Two-electron density-matrix bounds for quintet CrH₂ with Cr–H at 2 Å, (8e, 8o)

The model geometry, chosen for the quintet, is C2v, with these bond lengths in Å: each Cr–H 1.63. Angle: H1–Cr–H2 109°. From there Cr–H1 and Cr–H2 are set to 2 Å, the pieces moving rigidly. H is the Coulomb Hamiltonian of 8 electrons in the 8 natural orbitals of a ⁵B₂ CASSCF/def2-TZVP solution, with 9 inner orbitals (5 a₁, 2 b₁, 2 b₂) kept full. This finite model is defined by its integrals in double precision, and its lower bounds say nothing about the continuum.

Orbitals (C2v labels; main atomic weights; outer means beyond the valence shells):
1 (a₁): σ(Cr–H); H 1s 68%, Cr 4s 29%
2 (b₂): σ(Cr–H); H 1s 83%, Cr 3d 10%
3 (a₁), 4 (b₁), 5 (a₂), 6 (a₁): Cr 3d
7 (a₁): σ*(Cr–H); Cr 4s 62%, H 1s 32%
8 (b₂): partly outer

The determinant Φ with occupations |22111100⟩ and unpaired spins up lies at −1044.3940 hartree. E is H's lowest quintet eigenvalue, in millihartree (mEh) from there, and −E will be called the correlation energy. How closely does each positivity condition bound E, and what does it forbid?

Energy bounds are rounded outwards (lower ones down, upper ones up). The gaps and percentages that follow come from the printed numbers, and are rounded down where marked ≥.

⟨H⟩ is linear in the one- and two-electron density matrices (the moments), so its minimum under conditions that every state obeys is a lower bound, here certified in interval arithmetic. The minimizing moments are called the optimum. With annihilators a, occupations n = a†a and their total N, ⟨B†B⟩ ≥ 0 for any linear combination B of monomials aa (D), a†a† (Q) or a†a (G). For aaa (T1) or a†aa (T2), the three-electron terms cancel in ⟨B†B + BB†⟩ ≥ 0. With S_z = S = 2, the sum rules are ⟨X(N↑ − 6)⟩ = ⟨X(N↓ − 2)⟩ = ⟨XS₊⟩ = 0 for X = 1 or a†a. They fix 15 ↑↑, 12 ↑↓ and 1 ↓↓ electron pairs, and 1, 12 and 15 hole pairs. The 840 distinct moments fill blocks of these sizes.
operators | A₁ | A₂ | B₁ | B₂
D, Q, ΔS_z = 0 | 22 | 12 | 12 | 18
D, Q, ΔS_z = ±1 | 7 | 6 | 6 | 9
G, ΔS_z = 0 | 44 | 24 | 24 | 36
G, ΔS_z = ±1 | 22 | 12 | 12 | 18
T1, ΔS_z = ±1/2 | 58 | 52 | 52 | 62
T1, ΔS_z = ±3/2 | 10 | 15 | 15 | 16
T2, ΔS_z = ±1/2 | 206 | 164 | 164 | 202
T2, ΔS_z = ±3/2 | 58 | 52 | 52 | 62

H couples Φ by V = 120 mEh to a function with occupations |11111111⟩ that lies Δ = 1165 above it, so those two alone reach about Δ/2 − √(V² + Δ²/4) = −12. Full CI (180 ⁵B₂ functions) gives a state Ψ with the leading weights |22111100⟩ 0.943, |11111111⟩ 0.021, |20111120⟩ 0.012, |02111120⟩ 0.0068, |12111110⟩ 0.0063, |20111102⟩ 0.0047 and occupations 1.955, 1.940, 1.000, 1.000, 1.000, 1.000, 0.066, 0.039. Ψ proves E ≤ −41.8790 and is numerically exact, so a lower bound's gap to that is its own slack. Among cheaper upper bounds, CISD (77 functions) gives −40.75 and CISDT (153 functions) gives −41.14, with excitations counted by orbital occupations.

In the ladder, Pauli caps each spin orbital at one electron. An eigenvalue is the least value of a condition's mean square over B with coefficients of norm 1, and the last column has those below −10⁻⁵ of the next two conditions, at each optimum.
conditions | E ≥ | gap | gap over −E | seconds | eigenvalues
D | −2963 | 2921.121 | 6975% | 0.4 | Q −2.0, G −8.9
D+Pauli | −2342 | 2300.121 | 5492% | 0.4 | Q −1.0, G −5.1
DQ | −388 | 346.121 | 826% | 0.4 | G −1.3, T1 −0.33
DG | −42.698 | 0.819 | 2.0% | 0.7 | Q −0.011, T1 −0.011
DQG | −42.473 | 0.594 | 1.4% | 0.6 | T1 −0.0015, T2 −0.0029
DQG+T1 | −41.9729 | 0.0939 | 0.22% | 1 | T2 −0.00031
DQG+T2 | −41.8812 | 0.0022 | 0.0053% | 7.8 | –
DQG+T1+T2 | −41.8809 | 0.0019 | 0.0045% | 8.3 | –

D alone lets orbital 4 [Cr 3d] hold 2.56 electrons, and Pauli closes 21% of the D gap.

The D+Pauli optimum violates Q, for example on orbitals 4, 5 [Cr 3d]. For B = a†₄↑a†₅↑, B†B = (1−n₄↑)(1−n₅↑) = 1 − n₄↑ − n₅↑ + n₄↑n₅↑ has the rounded mean 0.000 in Ψ, but −1.000 in that optimum. In all, Q closes 85% of the D+Pauli gap. Imposing this inequality alone gives E ≥ −2312, or 1.5% of the gain from Q. All of Q on these 2 orbitals gives E ≥ −2312, or 1.5% of that gain.

The DQ optimum violates G, for example on orbitals 1, 2 [σ(Cr–H)] and 4, 5 [Cr 3d]. Take B₁ = a†₄↑a₁↓ and B₂ = a†₅↑a₂↓.
rounded mean of | Ψ | DQ
B₁†B₁ = n₁↓(1−n₄↑) = n₁↓ − n₁↓n₄↑ | 0.000 | −0.124
B₂†B₂ = n₂↓(1−n₅↑) = n₂↓ − n₂↓n₅↑ | 0.000 | −0.195
B₁†B₂ = a†₁↓a₄↑a†₅↑a₂↓ = −a†₁↓a†₅↑a₄↑a₂↓ | 0.000 | −0.537
The last column's −0.195 for B₂ is already impossible, and the cross term makes it worse. For B = B₁ + B₂, ⟨B†B⟩ = −0.124 − 0.195 − 2×0.537 = −1.393, against 0.000 in Ψ. In all, G closes 99.8% of the DQ gap. Imposing this 2×2 block alone gives E ≥ −384, or 1.2% of the gain from G. All of G on these 4 orbitals gives E ≥ −372, or 4.6% of that gain.

The DG optimum violates Q, for example on orbitals 2 [σ(Cr–H)], 7 [σ*(Cr–H)] and 8 [partly outer]. Take B₁ = a†₈↑a†₈↓, B₂ = a†₇↑a†₇↓ and B₃ = a†₂↑a†₂↓.
rounded mean of | Ψ | DG
B₁†B₁ = (1−n₈↑)(1−n₈↓) = 1 − n₈↑ − n₈↓ + n₈↑n₈↓ | 0.968 | 0.968
B₂†B₂ = (1−n₇↑)(1−n₇↓) = 1 − n₇↑ − n₇↓ + n₇↑n₇↓ | 0.953 | 0.955
B₃†B₃ = (1−n₂↑)(1−n₂↓) = 1 − n₂↑ − n₂↓ + n₂↑n₂↓ | 0.017 | 0.015
B₁†B₂ = a₈↓a₈↑a†₇↑a†₇↓ = a†₇↑a†₇↓a₈↓a₈↑ | 0.011 | 0.012
B₁†B₃ = a₈↓a₈↑a†₂↑a†₂↓ = a†₂↑a†₂↓a₈↓a₈↑ | −0.069 | −0.078
B₂†B₃ = a₇↓a₇↑a†₂↑a†₂↓ = a†₂↑a†₂↓a₇↓a₇↑ | −0.108 | −0.112
For B = B₁ + B₂ + 9B₃, the last column gives ⟨B†B⟩ = 0.968 + 0.955 + 81×0.015 + 2×0.012 − 18×0.078 − 18×0.112 = −0.258, against 0.134 in Ψ. In all, Q closes 27% of the DG gap. Imposing this 3×3 block alone gives E ≥ −42.684, or 6.2% of the gain from Q. All of Q on these 3 orbitals gives E ≥ −42.681, or 7.6% of that gain.

The DQG optimum violates T1, for example on orbitals 1, 2 [σ(Cr–H)], 7 [σ*(Cr–H)] and 8 [partly outer]. Take B₁ = a₇↓a₇↑a₁↓ and B₂ = a₈↑a₂↓a₁↓ (braces are anticommutators).
rounded mean of | Ψ | DQG
{B₁†, B₁} = n₁↓n₇↑n₇↓ + (1−n₁↓)(1−n₇↑)(1−n₇↓) = 1 − n₁↓ − n₇↑ − n₇↓ + n₁↓n₇↑ + n₁↓n₇↓ + n₇↑n₇↓ | 0.0139 | 0.0143
{B₂†, B₂} = n₁↓n₂↓n₈↑ + (1−n₁↓)(1−n₂↓)(1−n₈↑) | 0.0016 | 0.0008
{B₁†, B₂} = [n₁↓ + (1−n₁↓)]a†₇↑a†₇↓a₈↑a₂↓ = a†₇↑a†₇↓a₈↑a₂↓ | −0.0040 | −0.0049
In the last column the cross term's size exceeds the Cauchy–Schwarz limit √(0.0143×0.0008) = 0.0034. For B = B₁ + 3B₂, ⟨B†B + BB†⟩ = 0.0143 + 9×0.0008 − 6×0.0049 = −0.0079, against 0.0043 in Ψ. In all, T1 closes 84% of the DQG gap. Imposing this 2×2 block alone gives E ≥ −42.466, or 1.4% of the gain from T1. All of T1 on these 4 orbitals gives E ≥ −42.230, or 49% of that gain.

The DQG optimum violates T2, for example on orbitals 2 [σ(Cr–H)] and 6 [Cr 3d]. For B = a†₂↑a₆↓a₆↑, {B†, B} = (1−n₂↑)n₆↑n₆↓ + n₂↑(1−n₆↑)(1−n₆↓) = n₂↑ − n₂↑n₆↑ − n₂↑n₆↓ + n₆↑n₆↓ has the mean 0.0001 in Ψ, but −0.0006 in that optimum. In all, T2 closes 99.6% of the DQG gap. Imposing this inequality alone gives E ≥ −42.461, or 2.0% of the gain from T2. All of T2 on these 2 orbitals gives E ≥ −42.460, or 2.2% of that gain.

The DQG+T1 optimum violates T2, for example on orbitals 1 [σ(Cr–H)], 3 [Cr 3d] and 7 [σ*(Cr–H)]. Take B₁ = a†₁↑a₇↓a₃↑ and B₂ = a†₁↑a₃↓a₃↑.
rounded mean of | Ψ | DQG+T1
{B₁†, B₁} = (1−n₁↑)n₃↑n₇↓ + n₁↑(1−n₃↑)(1−n₇↓) = n₁↑ − n₁↑n₃↑ − n₁↑n₇↓ + n₃↑n₇↓ | 0.012541 | 0.012366
{B₂†, B₂} = (1−n₁↑)n₃↑n₃↓ + n₁↑(1−n₃↑)(1−n₃↓) | 0.000023 | 0.000001
{B₁†, B₂} = [(1−n₁↑)n₃↑ − n₁↑(1−n₃↑)]a†₇↓a₃↓ = −(n₁↑ − n₃↑)a†₇↓a₃↓ | 0.000416 | 0.000416
In the last column the cross term's size exceeds the Cauchy–Schwarz limit √(0.012366×0.000001) = 0.000111. For B = B₁ − 19B₂, ⟨B†B + BB†⟩ = 0.012366 + 361×0.000001 − 38×0.000416 = −0.003081, against 0.005036 in Ψ. In all, T2 closes 98% of the DQG+T1 gap. Imposing this 2×2 block alone gains next to nothing. All of T2 on these 3 orbitals gains next to nothing.

The optima's moments, here and above, are uncertified. In this selection, n with no arrow counts both spins, and S is an orbital's spin.
rounded mean of | Ψ | DQG+T1+T2 | DQG+T1 | DQG | DQ
n₁ | 1.955 | 1.955 | 1.954 | 1.953 | 1.006
n₂ | 1.940 | 1.940 | 1.940 | 1.938 | 1.070
n₃ | 1.000 | 1.000 | 1.000 | 1.000 | 1.001
n₄, n₅ | 1.000 | 1.000 | 1.000 | 1.000 | 1.000
n₆ | 1.000 | 1.000 | 1.000 | 1.000 | 1.003
n₇ | 0.066 | 0.066 | 0.067 | 0.068 | 0.995
n₈ | 0.039 | 0.039 | 0.039 | 0.041 | 0.924
a†₇↑a†₇↓a₂↓a₂↑ | −0.108 | −0.108 | −0.108 | −0.113 | −0.023
a†₇↑a†₇↓a₁↓a₁↑ | −0.082 | −0.082 | −0.083 | −0.083 | 0.022
a†₈↑a†₈↓a₂↓a₂↑ | −0.069 | −0.069 | −0.069 | −0.072 | 0.053
S₃·S₄ | 0.250 | 0.250 | 0.250 | 0.250 | 0.151
S₅·S₆ | 0.250 | 0.250 | 0.250 | 0.250 | 0.139

So −41.8809 ≤ E ≤ −41.8790. CISD provably holds at least 40.75/42.473 ≥ 95.9% of the correlation energy by DQG, and 40.75/41.8809 ≥ 97.2% by DQG+T1+T2.